Entropy of a four-state model with exclusions up to second neighbours on the square lattice

Each site of the infinite square lattice is in one of the states a, b, c, d. Nearest neighbours may not form the pairs ad, bb, bc, cc or cd, and diagonal neighbours may not form the pairs ab, cd or dd, in either order. All allowed configurations have weight 1. Bound κ = lim Z^(1/N), where Z sums these weights on a rectangle of N sites with free boundaries. The entropy per site is ln κ.

Bounds are rounded outwards (lower ones down, upper ones up). Gaps and percentages come from the printed numbers.

Let λₙ and μₙ be the growth factors of Z per row on an open strip and on a cylinder, with rows of n sites. Building Z column by column instead uses a matrix S that is symmetric, because the weights are mirror symmetric. Rayleigh's principle for S, with half of a strip as trial vector, gives κ^(n−m) ≥ λₙ/λₘ for odd m < n, and tr Sⁿ gives κⁿ ≤ μₙ for even n (Calkin–Wilf).

Each growth factor is the top eigenvalue of a transfer matrix T. Rows equivalent under spatial symmetry form one class. Entry (i, j) sums the weights of all rows of class j that can follow one of class i. Rows that are forbidden, or that nothing can follow, are left out.

Strip of 1, on a, b, c, d: T = [1 1 1 0; 1 0 0 1; 1 0 0 0; 0 1 0 1] has the characteristic factor x⁴ − 2x³ − 2x² + 3x + 1, so λ₁ ≈ 2.1935.
Strip of 2, on aa, ab, ac, bd: T = [1 0 2 0; 0 1 1 1; 1 1 1 0; 0 1 0 0] has the characteristic factor x³ − 4x² + 3x + 1, so λ₂ ≈ 2.8019. Closing it changes nothing, so μ₂ = λ₂.
Strip of 3, on aaa, aab, aac, aba, abd, aca, bab, bac, bdb, cac, dbd: T = [1 0 2 0 0 1 0 0 0 1 0; 0 0 0 0 0 1 0 0 0 0 0; 1 0 1 0 0 1 0 0 0 0 0; 0 0 0 0 0 0 1 2 1 1 0; 0 0 0 0 0 0 1 1 0 0 0; 1 2 2 0 0 0 1 2 0 1 0; 0 0 0 1 2 1 0 0 0 0 1; 0 0 0 1 1 1 0 0 0 0 0; 0 0 0 1 0 0 0 0 0 0 0; 1 0 0 1 0 1 0 0 0 0 0; 0 0 0 0 0 0 1 0 0 0 0] maps (38, 11, 26, 21, 9, 46, 21, 18, 5, 25, 5) to (161, 46, 110, 87, 39, 194, 90, 76, 21, 105, 21), so 87/21 ≤ λ₃ ≤ 39/9. Numerically, λ₃ ≈ 4.2237.
Cylinder of 3, on aaa, aac: T = [1 3; 1 2], so μ₃ = (3 + √13)/2 ≈ 3.3028.
Strip of 4, on aaaa, aaab, aaac, aaba, aabd, aaca, abab, abac, abdb, acab, acac, baac, babd, bdbd, caac, cabd: T = [1 0 2 0 0 2 0 0 0 0 2 0 0 0 1 0; 0 0 0 0 0 1 0 0 0 0 1 0 0 0 0 0; 1 0 1 0 0 2 0 0 0 0 1 0 0 0 0 0; 0 0 0 0 0 0 0 0 0 1 1 0 0 0 0 0; 0 0 0 0 0 0 0 0 0 1 0 0 0 0 0 0; 1 1 2 0 0 1 0 0 0 1 1 1 0 0 1 0; 0 0 0 0 0 0 1 1 1 1 1 0 1 1 0 1; 0 0 0 0 0 0 1 1 1 1 1 0 0 0 0 0; 0 0 0 0 0 0 1 1 0 0 0 0 0 0 0 0; 0 0 0 1 1 1 1 1 0 1 1 0 1 0 0 1; 1 1 1 1 0 1 1 1 0 1 1 0 0 0 0 0; 0 0 0 0 0 1 0 0 0 0 0 0 0 0 0 0; 0 0 0 0 0 0 1 0 0 1 0 0 1 0 0 0; 0 0 0 0 0 0 1 0 0 0 0 0 0 0 0 0; 1 0 0 0 0 2 0 0 0 0 0 0 0 0 0 0; 0 0 0 0 0 0 1 0 0 1 0 0 0 0 0 0] maps (192, 53, 132, 45, 19, 171, 89, 75, 26, 120, 165, 27, 39, 14, 84, 33) to (1212, 336, 831, 285, 120, 1076, 561, 475, 164, 756, 1042, 171, 248, 89, 534, 209), so 1076/171 ≤ λ₄ ≤ 248/39. Numerically, λ₄ ≈ 6.3084.
Cylinder of 4, on aaaa, aaab, aaac, abab, abac, abdb, acac, bdbd: T = [1 0 4 0 0 0 2 0; 0 0 0 0 0 0 1 0; 1 0 3 0 0 0 1 0; 0 0 0 1 2 2 1 1; 0 0 0 1 2 1 1 0; 0 0 0 1 1 0 0 0; 1 2 2 1 2 0 1 0; 0 0 0 1 0 0 0 0] maps (38, 6, 27, 17, 16, 6, 33, 3) to (212, 33, 152, 97, 88, 33, 186, 17), so 33/6 ≤ μ₄ ≤ 97/17. Numerically, μ₄ ≈ 5.6085.

Each eigenvalue lies between a Rayleigh quotient and the largest ratio (Tv)ᵢ/vᵢ of a positive vector (Collatz–Wielandt), and what follows uses those enclosures unrounded, or the exact values. The table takes the best m, and gives the least gap so far in ln κ over the entropy, Δ ≈ 0.41 per site. The time at n = 5 includes finding μ₅.
n | m | κ ≥ | κ ≤ | gap/Δ | time
2 | 1 | 1.2773 | 1.6739 | 66% | <0.01 s
3 | 1 | 1.3876 | – | 46% | <0.01 s
4 | 3 | 1.4935 | 1.5390 | 7.3% | <0.01 s
5 | 3 | 1.4985 | – | 6.5% | 0.02 s
6 | 5 | 1.5054 | 1.5201 | 2.4% | 0.04 s
7 | 5 | 1.5067 | – | 2.2% | 0.04 s
8 | 7 | 1.5094 | 1.5153 | 0.95% | 1 s
9 | 7 | 1.5099 | – | 0.87% | 1 s

Parity matters here: μ₃^(1/3) = 1.489 is below κ. The trial vector may also weight the states a, b, c, d along each side of the strip: (5, 1, 4, 3) lifts √(λ₃/λ₁) from 1.3876 to 1.5095, and (3, 1, 3, 8) lifts √(λ₅/λ₃) from 1.4985 to 1.5123.

Altogether 1.5123 ≤ κ ≤ 1.5153, so 0.4136 ≤ ln κ ≤ 0.4157. Averaging each interaction independently, like Pauling, gives κ ≈ 4 × (1/2)² × 121/256 = 0.47266, whose logarithm lies 284% of Δ below the lower bound.